Driven Jaynes–Cummings model with a Stark term and a Kerr term: lowest level of a sector

A doublet (σz = ±1, σ₊ = σ₋† = |↑⟩⟨↓|) couples to an untruncated oscillator a. In units of a's quantum,
H = a†a + 0.5σz − 0.5σz a†a + 0.25a†²a² + (aσ₊ + a†σ₋) + 1.5(σ₊ + σ₋).
Enclose the lowest energy E among the states that H connects to |0,↓⟩ (no quanta).

Bounds are rounded outwards (lower ones down, upper ones up). Gaps, misses and percentage errors come from the printed numbers.

aσ₊ annihilates |0,↓⟩, and σ₊ and a†σ₋ alternately generate |0,↓⟩, |0,↑⟩, |1,↓⟩, |1,↑⟩, |2,↓⟩, …. In this chain d(n) = ⟨n|H|n⟩ and β(n) = ⟨n−1|H|n⟩², counting sites from 0.
|j,↓⟩: d(2j) = j − 0.5 + 0.5j + 0.25j(j−1) = 0.25j² + 1.25j − 0.5, β(2j) = j.
|j,↑⟩: d(2j+1) = j + 0.5 − 0.5j + 0.25j(j−1) = 0.25j² + 0.25j + 0.5, β(2j+1) = 2.25.
Thus d = −0.5, 0.5, 1, 1, 3, 2, 5.5, 3.5, … and β = 0, 2.25, 1, 2.25, 2, 2.25, 3, 2.25, ….

For any weight q > 0, a link can lower the energy by at most qψ(n)² + (β/q)ψ(n−1)², by a completed square. So H ≥ diag R, with R(n) = d(n) − q(n) − β(n+1)/q(n+1) and q(0) = 0. The weights q(2j) = j and q(2j+1) = 1.5 give
R(2j) = 0.25j² + 1.25j − 0.5 − j − 1.5 = 0.25j² + 0.25j − 2,
R(2j+1) = 0.25j² + 0.25j + 0.5 − 1.5 − 1 = 0.25j² + 0.25j − 2.
So R = −2, −2, −1.5, −1.5, −0.5, … and E ≥ R(0) = −2.

Now keep sites 0 to 6 exact. For the tail, q(2j) = 2j and q(2j+1) = 3 give
R(2j) = 0.25j² + 1.25j − 0.5 − 2j − 0.75 = 0.25j² − 0.75j − 1.25,
R(2j+1) = 0.25j² + 0.25j + 0.5 − 3 − 0.5 = 0.25j² + 0.25j − 3.
Beyond site 6, R(n) ≥ R(8) = −0.25 ≥ x = −1.793, so there the pivots of H − x, eliminated inwards by p(n) = d(n) − x − β(n+1)/p(n+1), are at least q(n). From q(7) = 3, rounding down:
p(6): 7.293 − 2.25/3 → 6.543
p(5): 3.793 − 3/6.543 → 3.334
p(4): 4.793 − 2.25/3.334 → 4.118
p(3): 2.793 − 2/4.118 → 2.307
p(2): 2.793 − 2.25/2.307 → 1.817
p(1): 2.293 − 1/1.817 → 1.742
p(0): 1.293 − 2.25/1.742 → 0.001
All are positive, so E ≥ −1.793. The state ψ = (20, −17, 9, −6, 2, −1) has Σψ² = 811 and Σdψ² = −200 + 144.5 + 81 + 36 + 12 + 2 = 75.5, and the links subtract 2(340√2.25 + 153√1 + 54√2.25 + 12√2 + 2√2.25) ≥ 1527.94, so ⟨H⟩ ≤ (75.5 − 1527.94)/811 ≤ −1.79.

The coupling lowers the level by S = d(0) − E ≈ 1.29. Each row is a separate certificate, whose pivots keep more digits than the worked ones.
last site kept | lower (pivots) | upper (chain cut there) | gap/S | time
1 | −2.50 (tail) | −1.58 | 0.71 | 3 ms
2 | −2.50 (tail) | −1.71 | 0.61 | 4 ms
4 | −1.7925 | −1.7889 | 0.0028 | 4 ms
5 | −1.79206 | −1.79158 | 3.7e-4 | 3 ms
7 | −1.7919915 | −1.7919883 | 2.5e-6 | 3 ms
9 | −1.7919908077 | −1.7919908016 | 4.7e-9 | 3 ms
(tail): set by the least R further out.

The bound −2 misses by 16% of S, of which 42% is ⟨R⟩ − R(0) and 58% the dropped squares. Uncertified, ⟨a†a⟩ ≈ 0.167 and ⟨σz⟩ ≈ −0.191.

Second-order perturbation theory about site 0 gives −0.5 − 2.25/1 ≈ −2.750, which is too low by 74% of S. Fourth order adds (2.25/1²)(2.25/1 − 1/1.5) ≈ 3.563, and the sum, 0.813, is too high by 202% of S.

With the couplings scaled by λ, new round weights, and the miss and S taken from each row's upper bound:
λ | bound from the least R | E | its miss/S
0.25 | −0.6875 | [−0.6292, −0.6291] | 45%
0.5 | −0.9500 | [−0.9380, −0.9379] | 2.8%
1.5 | −3.125 | [−2.811, −2.810] | 14%
2 | −4.500 | [−3.934, −3.933] | 17%
3 | −7.55 | [−6.40, −6.39] | 20%